Certified correlations of a spin-½ Heisenberg strip with four sites and two squares per cell

Each cell n ∈ ℤ has spins aₙ, bₙ, cₙ and dₙ of length ½ (ħ = 1), and

H = Σₙ [aₙ·bₙ + aₙ·cₙ + dₙ·aₙ₊₁ + aₙ·aₙ₊₁ + bₙ·bₙ₊₁ + cₙ·dₙ].

Bound the mean of O = cₙ·dₙ, averaged over n, in every ground state, and then other correlations.

Bounds, including those on probabilities, are rounded outwards (lower ones down, upper ones up). Widths and probabilities come from the printed bounds.

The spectrum of O runs from −0.75 to 0.25. A matrix-product state of bond dimension χ = 48 has energy at most U = −2.2145 per cell. A ground state of H is a trial state for H + tΣₙO, so if that operator's energy is at least L(t), then t⟨O⟩ ≥ L(t) − U.

For t = −1, that operator is the sum of the translates of

K = 0.25 a₁·b₁ + 0.75 a₂·b₂ + a₂·c₂ + d₁·a₂ + a₁·a₂ + b₁·b₂.

The cluster also holds c₁, which this operator leaves free but the sectors count. The sectors of K begin at −2.093 for total spin ½, −2.093 for 3/2, −1.140 for 5/2 and 1.25 for 7/2. So ⟨O⟩ ≤ (−2.093 + 2.2145)/(−1) ≤ −0.121.

Averaged over translations, any state's density matrix on the consecutive sites a₁, b₁, c₁, d₁, a₂, b₂, c₂, d₂, a₃, b₃, c₃ (written a₁…c₃) has equal marginals on its first and last seven spins. Minimizing the energy over all such matrices, at round values of t picked with hindsight from the optimization below, gives:

t | L(t) | ⟨O⟩
−2 | −1.773 | ≤ −0.220
−1 | −1.812 | ≤ −0.402
−0.5 | −2.026 | ≤ −0.377
1 | −2.955 | ≥ −0.741
2 | −3.654 | ≥ −0.720
5 | −5.837 | ≥ −0.725

With t optimized for each side, and shown rounded, the interval closes as follows. Each row rests on separate certificates, which are not printed. At infinite t, H drops out, which leaves a bound on O alone, such as an end of its spectrum. Widths are fractions of the operator's spectral range.

best cluster tried of each length, by L(0) | L(0) | best t (lower, upper) | ⟨O⟩ | width | time
a₁…b₂ | −2.837 | ∞, −2.29 | −0.75 to 0.044 | 79% | 0.05 s
a₁…c₂ | −2.658 | ∞, −1.197 | −0.75 to −0.145 | 61% | 0.06 s
a₁…d₂ | −2.658 | ∞, −1.343 | −0.75 to −0.168 | 58% | 0.1 s
b₁…b₃ | −2.421 | 11, −1.086 | −0.746 to −0.327 | 42% | 0.2 s
a₁…b₃ | −2.330 | 2.83, −0.926 | −0.721 to −0.378 | 34% | 0.6 s
a₁…c₃ | −2.305 | 2.46, −0.828 | −0.719 to −0.408 | 31% | 3 s

Without any U, a₁…c₃ allows −0.75 to 0.25; with U = −1.49999 (χ = 1), −0.75 to 0.136; with U = −1.965 (χ = 2), −0.75 to −0.177; with U = −2.085 (χ = 4), −0.747 to −0.276; with U = −2.198 (χ = 8), −0.725 to −0.389.

The same method bounds other means. The last two columns, from the density matrix that gives L(0) and from the trial state, are uncertified.

operator | spectral range | proved on a₁…c₃ | width | at L(0) | trial state
aₙ·bₙ | 1 | −0.522 to −0.089 | 43% | −0.329 | −0.352
aₙ·cₙ | 1 | −0.489 to −0.126 | 36% | −0.311 | −0.306
aₙ·aₙ₊₁ | 1 | −0.434 to −0.176 | 26% | −0.327 | −0.283
bₙ·bₙ₊₁ | 1 | −0.495 to −0.298 | 20% | −0.429 | −0.375
cₙ·dₙ | 1 | −0.719 to −0.408 | 31% | −0.602 | −0.593
bₙ·cₙ | 1 | −0.009 to 0.237 | 25% | 0.153 | 0.162
bₙ·dₙ | 1 | −0.351 to 0.018 | 37% | −0.166 | −0.171
cₙ·aₙ₊₁ | 1 | 0.097 to 0.25 | 15% | 0.207 | 0.202
bₙ·aₙ₊₁ | 1 | 0.045 to 0.25 | 21% | 0.216 | 0.196

These averages over n have consequences. The spins bₙ and bₙ₊₁ are entangled for at least some n, as −0.298 < −0.25, the limit for separable states, and form a singlet with mean probability 54.8 to 74.5%. The spins cₙ and dₙ are entangled for at least some n, as −0.408 < −0.25, and form a singlet with mean probability 65.8 to 96.9%. The signs of ⟨bₙ·cₙ⟩ and ⟨bₙ·dₙ⟩ stay open.